CH₃⁸⁺ as an irregular planar cluster: a lower bound from the local energy, built term by term

An electron moves around these fixed nuclei, with positions (x, y, z) in bohr:
  1: charge 6 at (0, 0, 0)
  2: charge 1 at (−0.3, −0.21, 0)
  3: charge 1 at (0, −0.36, 0)
  4: charge 1 at (0.34, −0.2, 0)
E is the ground-state energy. In atomic units, without the constant repulsion between the nuclei, H = −∇²/2 + V, where V is the sum over the nuclei of −(charge)/(distance from the nucleus). Write Δ for ∇².
A variational calculation with many Gaussians gives E ≈ −25.982 (computed). The task is to prove a lower bound without a basis set.

Terms that are alike share a coefficient, and are written as sums:
  Σ is over all the nuclei
  Σ_A is over nucleus 1
  Σ_B is over nucleus 2
  Σ_C is over nucleus 3
  Σ_D is over nucleus 4
  Σ_K is over the pair (1, 2), 0.37 apart
  Σ_L is over the pair (1, 3), 0.36 apart
  Σ_M is over the pair (2, 3), 0.34 apart
  Σ_N is over the pair (1, 4), 0.39 apart
  Σ_O is over the pair (3, 4), 0.38 apart
  Σ_T is over the triple (1, 2, 3)
Inside a sum, a, b and d are the electron's distances from the first, second and third nucleus. So |∇a| = 1 and Δa = 2/a, and c = ∇a·∇b is the cosine of the angle between the directions to the two nuclei. Also r² = x² + y² + z².

The local energy of φ = exp(−S) is
  W = Hφ/φ = V + ΔS/2 − |∇S|²/2.
For any state ψ, integration by parts gives ⟨ψ|H − W|ψ⟩ = ∫|∇ψ − ψ∇φ/φ|²/2 ≥ 0, so E ≥ inf W (Barta's inequality). Here S must be finite inside the region. It may have cusps, but no kink across a surface, which would add a delta function to W. W is concave in the coefficients of S, so optimizing them is a convex problem with one constraint for each configuration, and only a few constraints are active. Adding a multiple of f to S changes W at the rate Δf/2 − ∇S·∇f. It can raise the best bound by at most its coefficient times the sum of these rates, weighted by the active constraints' Lagrange multipliers. Limits are for ε → 0⁺. Where W diverges, the constraint is that its leading coefficient is not negative, and the rates are those of that coefficient. The rates use the printed coefficients. Multipliers and optimized values are only computed. The multipliers add up to 1, apart from those where W diverges, and negligible ones are left out. “Proved” means that W ≥ the bound was verified for all configurations by interval arithmetic on boxes, with 1/r as a coordinate far away, and with each pole bounded through its coefficient. Proved bounds are rounded down, and the gaps and their percentages come from the bounds and E as printed.

Start with S = α Σ_A(a) + β Σ_B(a) + γ Σ_C(a) + δ Σ_D(a), a product of orbitals on all the nuclei. W's poles at the nuclei must not be negative, so α ≥ 6, β ≥ 1, γ ≥ 1 and δ ≥ 1. But far away all the ∇a are parallel, so |∇S|² tends to at least 81, and the best bound is only −81/2. S needs each cusp only near its own nucleus.

Each new term comes from a scan of simple ones, with additive constants sized from the variational calculation. Every candidate in turn is added, with all the coefficients roughly optimized, and one is picked by how close its bound comes to the computed E, with a penalty for a long formula. The other candidates shown are sampled afterwards, favouring those that gain, but leaving out any that beat it or nearly tie. Pairs of the candidates shown are tried too, though some may be skipped. A pair is kept only if it looks clearly better than those tried that include the term picked and have no tiny coefficient. The search also tries dropping a term that it added earlier, or changing any additive constant in it. These tries are reported only when they are adopted.

Round 1. About 410 candidates are tried for a term ηf, including these:
  f = ln(Σ_A(exp(−8a)) + Σ_B(exp(−8a)) + Σ_C(exp(−8a)) + 0.7 Σ_D(exp(−8a))).
  f = Σ_C(ln(0.1 + a²)), Δf = Σ_C(6/(0.1 + a²) − 4a²/(0.1 + a²)²).
  f = Σ_O((a − b)²), Δf = Σ_O(12 − 4a/b − 4b/a − 4c).
  f = ln(10 Σ_A(exp(−3a)) + Σ_B(exp(−3a)) + Σ_C(exp(−3a)) + Σ_D(exp(−3a))).
  f = Σ_K(ln(0.1 + ab)), Δf = Σ_K(2a/(b(0.1 + ab)) + 2b/(a(0.1 + ab)) + 2c/(0.1 + ab) − a²/(0.1 + ab)² − b²/(0.1 + ab)² − 2abc/(0.1 + ab)²).
  f = Σ_M(ln(0.1 + (a − b)²)), Δf = Σ_M(4(a − b)/(a(0.1 + (a − b)²)) − 4(a − b)/(b(0.1 + (a − b)²)) + 4(1 − c)/(0.1 + (a − b)²) + 8(a − b)²(c − 1)/(0.1 + (a − b)²)²).
With all the coefficients optimized again:
  f | best η | bound
  ln(Σ_A(exp(−8a)) + Σ_B(exp(−8a)) + Σ_C(exp(−8a)) + 0.7 Σ_D(exp(−8a))) | −0.17 | −27.2
  Σ_C(ln(0.1 + a²)) | no gain (meaning under about 1% of what is left to gain)
  Σ_O((a − b)²) | −0.80 | −33.8
  ln(10 Σ_A(exp(−3a)) + Σ_B(exp(−3a)) + Σ_C(exp(−3a)) + Σ_D(exp(−3a))) | −1.6 | −26.5
  Σ_K(ln(0.1 + ab)) | 0.30 | −34.2
  Σ_M(ln(0.1 + (a − b)²)) | −0.12 | −35.0
Keep ln(10 Σ_A(exp(−3a)) + Σ_B(exp(−3a)) + Σ_C(exp(−3a)) + Σ_D(exp(−3a))), so that S = α Σ_A(a) + β Σ_B(a) + γ Σ_C(a) + δ Σ_D(a) + η ln(10 Σ_A(exp(−3a)) + Σ_B(exp(−3a)) + Σ_C(exp(−3a)) + Σ_D(exp(−3a))).
With η = −1.58, δ = 0.01, γ = 0.1, β = 0.03 and α = 1.774, E ≥ −26.5 is proved, which leaves a gap of 0.52 to the computed E.
At the optimum, the active constraints are:
  (1) (0.011, 0.008, 0.151), 0.15 from nucleus 1: multiplier 0.93
  (2) (0, −0.43, 0), 0.070 from nucleus 3: multiplier 0.05
  (3) (−0.32, −0.22, 0), 0.022 from nucleus 2: multiplier 0.02

Round 2. About 390 candidates are tried for a term ζf, including these:
  f = 1/Σ(a), for which, with m for the sum, ∇m = Σ((1)∇a), Δm = Σ(2/a) and Δf = 2|∇m|²/m³ − Δm/m².
  f = ln(0.5 Σ_A(exp(−5a)) + Σ_B(exp(−5a)) + Σ_C(exp(−5a)) + Σ_D(exp(−5a))).
  f = ln(Σ(1/(0.5 + a))), for which, with m for the sum, ∇m = Σ((−1/(0.5 + a)²)∇a), Δm = Σ(2/(0.5 + a)³ − 2/(a(0.5 + a)²)) and Δf = Δm/m − |∇m|²/m².
  f = Σ_N((a − b)²), Δf = Σ_N(12 − 4a/b − 4b/a − 4c).
One more from the sample is left out, because its weighted sum of rates is unreliable.
With all the coefficients optimized again:
  f | rates at (1), (2), (3) | weighted sum | best ζ | bound
  1/Σ(a) | 3.6, 3.6, −9.7 | 3.3 | 0.059 | −26.30
  ln(0.5 Σ_A(exp(−5a)) + Σ_B(exp(−5a)) + Σ_C(exp(−5a)) + Σ_D(exp(−5a))) | 6.1, −21, −140 | 1.8 | 0.047 | −26.39
  ln(Σ(1/(0.5 + a))) | 1.2, −2.1, −25 | 0.51 | 0.45 | −26.25
  Σ_N((a − b)²) | 1.2, 0.76, 0.11 | 1.2 | 0.041 | −26.44
Keep ln(Σ(1/(0.5 + a))), so that S = α Σ_A(a) + β Σ_B(a) + γ Σ_C(a) + δ Σ_D(a) + η ln(10 Σ_A(exp(−3a)) + Σ_B(exp(−3a)) + Σ_C(exp(−3a)) + Σ_D(exp(−3a))) + ζ ln(Σ(1/(0.5 + a))).
With ζ = 0.45, η = −1.98, δ = 0.1, γ = 0.16, β = 0.1186 and α = 0.928, E ≥ −26.26 is proved, which leaves a gap of 0.28.
At the optimum, the active constraints are:
  (1) (0.014, −0.07, 0.188), 0.20 from nucleus 1: multiplier 0.8
  (2) (0.01, 0.07, 0), 0.071 from nucleus 1: multiplier 0.16
  (3) (1/ε, 0.1/ε, 0), far away: multiplier 0.04
  (4) (ε − 0.3, −0.21, 0), on nucleus 2: εW → β − 0.619η − 0.765ζ − 1 (to three digits), multiplier 0.77
  (5) (ε, −0.36, 0), on nucleus 3: εW → γ − 0.59η − 0.727ζ − 1 (to three digits), multiplier 0.2

Round 3. About 380 candidates are tried for a term κf, including these:
  f = Σ_O((a − b)²).
  f = 1/Σ(1/(0.1 + a)), for which, with m for the sum, ∇m = Σ((−1/(0.1 + a)²)∇a), Δm = Σ(2/(0.1 + a)³ − 2/(a(0.1 + a)²)) and Δf = 2|∇m|²/m³ − Δm/m².
  f = ln(Σ_A(exp(−12a)) + 2 Σ_B(exp(−12a)) + Σ_C(exp(−12a)) + Σ_D(exp(−12a))).
  f = Σ_L(ln(a + b)), Δf = Σ_L(2/(a(a + b)) + 2/(b(a + b)) − 2(1 + c)/(a + b)²).
One more from the sample is left out, because its weighted sum of rates is unreliable.
With all the coefficients optimized again:
  f | rates at (1), (2), (3), (4), (5) | weighted sum | best κ | bound
  Σ_O((a − b)²) | 0.97, 0.75, 0, 0, −0.75 | 0.75 | 0.011 | −26.240
  1/Σ(1/(0.1 + a)) | −0.41, 1.3, −1.8, 0.40, 0.36 | 0.19 | 0.23 | −26.220
  ln(Σ_A(exp(−12a)) + 2 Σ_B(exp(−12a)) + Σ_C(exp(−12a)) + Σ_D(exp(−12a))) | 32, −83, 87, −12, −11 | 4.4 | 0.0028 | −26.235
  Σ_L(ln(a + b)) | −4.3, −1.0, 0, 0, 2.8 | −3.0 | −0.031 | −26.174
Keep Σ_L(ln(a + b)), so that S = α Σ_A(a) + β Σ_B(a) + γ Σ_C(a) + δ Σ_D(a) + η ln(10 Σ_A(exp(−3a)) + Σ_B(exp(−3a)) + Σ_C(exp(−3a)) + Σ_D(exp(−3a))) + ζ ln(Σ(1/(0.5 + a))) + κ Σ_L(ln(a + b)).
With κ = −0.03, ζ = 0.35, η = −1.91, δ = 0.074, γ = 0.216, β = 0.086 and α = 1.123, E ≥ −26.178 is proved, which leaves a gap of 0.20.
At the optimum, the active constraints with the largest multipliers, apart from those where W diverges, are:
  (1) (0.027, 0, 0.212), 0.21 from nucleus 1: multiplier 0.819
  (2) (0, −0.16, 0), 0.16 from nucleus 1: multiplier 0.13
  (3) (0.15, 0.12, 0), 0.19 from nucleus 1: multiplier 0.05
  (4) (0.7/ε, 0.7/ε, 0.1/ε), far away: multiplier 0.001

Round 4. About 380 candidates are tried for a term νf, including these:
  f = Σ_M((a − b)²), Δf = Σ_M(12 − 4a/b − 4b/a − 4c).
  f = Σ_N(ln(0.01 + ab)), Δf = Σ_N(2a/(b(0.01 + ab)) + 2b/(a(0.01 + ab)) + 2c/(0.01 + ab) − a²/(0.01 + ab)² − b²/(0.01 + ab)² − 2abc/(0.01 + ab)²).
  f = Σ_K(ab/(a + b)), Δf = Σ_K(2a/(b(a + b)) + 2b/(a(a + b)) + 2c/(a + b) − 2a(2 + c)/(a + b)² − 2b(2 + c)/(a + b)² + 4ab(1 + c)/(a + b)³).
  f = Σ_N((a − b)²/(a + b)²), Δf = Σ_N(4(a − b)/(a(a + b)²) − 4(a − b)/(b(a + b)²) + 4(1 − c)/(a + b)² − 4(a − b)²/(a(a + b)³) − 4(a − b)²/(b(a + b)³) + 12(1 + c)(a − b)²/(a + b)⁴).
  f = Σ_T(ln(a + b + d)).
  f = Σ_M(1/(0.05 + ab)), Δf = Σ_M(−2a/(b(0.05 + ab)²) − 2b/(a(0.05 + ab)²) − 2c/(0.05 + ab)² + 2a²/(0.05 + ab)³ + 2b²/(0.05 + ab)³ + 4abc/(0.05 + ab)³).
  f = Σ_B(ln(0.01 + a²)), Δf = Σ_B(6/(0.01 + a²) − 4a²/(0.01 + a²)²).
With all the coefficients optimized again:
  f | best ν | bound
  Σ_M((a − b)²) | no gain
  Σ_N(ln(0.01 + ab)) | 0.00029 | −26.168
  Σ_K(ab/(a + b)) | 0.0087 | −26.169
  Σ_N((a − b)²/(a + b)²) | no gain
  Σ_T(ln(a + b + d)) | no gain
  Σ_M(1/(0.05 + ab)) | −0.00061 | −26.137
  Σ_B(ln(0.01 + a²)) | −0.0017 | −26.165
Keep Σ_M(1/(0.05 + ab)), so that S = α Σ_A(a) + β Σ_B(a) + γ Σ_C(a) + δ Σ_D(a) + η ln(10 Σ_A(exp(−3a)) + Σ_B(exp(−3a)) + Σ_C(exp(−3a)) + Σ_D(exp(−3a))) + ζ ln(Σ(1/(0.5 + a))) + κ Σ_L(ln(a + b)) + ν Σ_M(1/(0.05 + ab)).
With ν = −0.0006, κ = −0.035, ζ = 0.32, η = −1.78, δ = 0.074, γ = 0.223, β = 0.085 and α = 1.47, E ≥ −26.143 is proved, which leaves a gap of 0.16.
At the optimum, the active constraints with the largest multipliers, apart from those where W diverges, are:
  (1) (0.028, −0.054, 0.217), 0.23 from nucleus 1: multiplier 0.55
  (2) (−0.21, 0.07, 0), 0.22 from nucleus 1: multiplier 0.17
  (3) (0.17, 0.09, 0), 0.19 from nucleus 1: multiplier 0.15
  (4) (0.01, −0.17, 0), 0.17 from nucleus 1: multiplier 0.1

Round 5. About 380 candidates are tried for a term τf, including these:
  f = Σ_O(a/(0.5 + b)), Δf = Σ_O(2/(a(0.5 + b)) − 2a/(b(0.5 + b)²) − 2c/(0.5 + b)² + 2a/(0.5 + b)³).
  f = Σ_L(1/(a + b)), Δf = Σ_L(−2/(a(a + b)²) − 2/(b(a + b)²) + 4(1 + c)/(a + b)³).
  f = Σ_N(ln(0.01 + ab)).
  f = ln(30 Σ_A(exp(−12a)) + Σ_B(exp(−12a)) + Σ_C(exp(−12a)) + Σ_D(exp(−12a))).
With all the coefficients optimized again:
  f | best τ | bound
  Σ_O(a/(0.5 + b)) | no gain
  Σ_L(1/(a + b)) | −0.011 | −26.112
  Σ_N(ln(0.01 + ab)) | 0.00076 | −26.119
  ln(30 Σ_A(exp(−12a)) + Σ_B(exp(−12a)) + Σ_C(exp(−12a)) + Σ_D(exp(−12a))) | −0.0042 | −26.126
Keep Σ_L(1/(a + b)), so that S = α Σ_A(a) + β Σ_B(a) + γ Σ_C(a) + δ Σ_D(a) + η ln(10 Σ_A(exp(−3a)) + Σ_B(exp(−3a)) + Σ_C(exp(−3a)) + Σ_D(exp(−3a))) + ζ ln(Σ(1/(0.5 + a))) + κ Σ_L(ln(a + b)) + ν Σ_M(1/(0.05 + ab)) + τ Σ_L(1/(a + b)).
With τ = −0.01, ν = −0.0006, κ = −0.08, ζ = 0.27, η = −1.74, δ = 0.07, γ = 0.266, β = 0.079 and α = 1.59, E ≥ −26.117 is proved, which leaves a gap of 0.14.

In all, S = 1.59 Σ_A(a) + 0.079 Σ_B(a) + 0.266 Σ_C(a) + 0.07 Σ_D(a) − 1.74 ln(10 Σ_A(exp(−3a)) + Σ_B(exp(−3a)) + Σ_C(exp(−3a)) + Σ_D(exp(−3a))) + 0.27 ln(Σ(1/(0.5 + a))) − 0.08 Σ_L(ln(a + b)) − 0.0006 Σ_M(1/(0.05 + ab)) − 0.01 Σ_L(1/(a + b))
gives E ≥ −26.117. The gap is 0.52% of the binding energy, −E.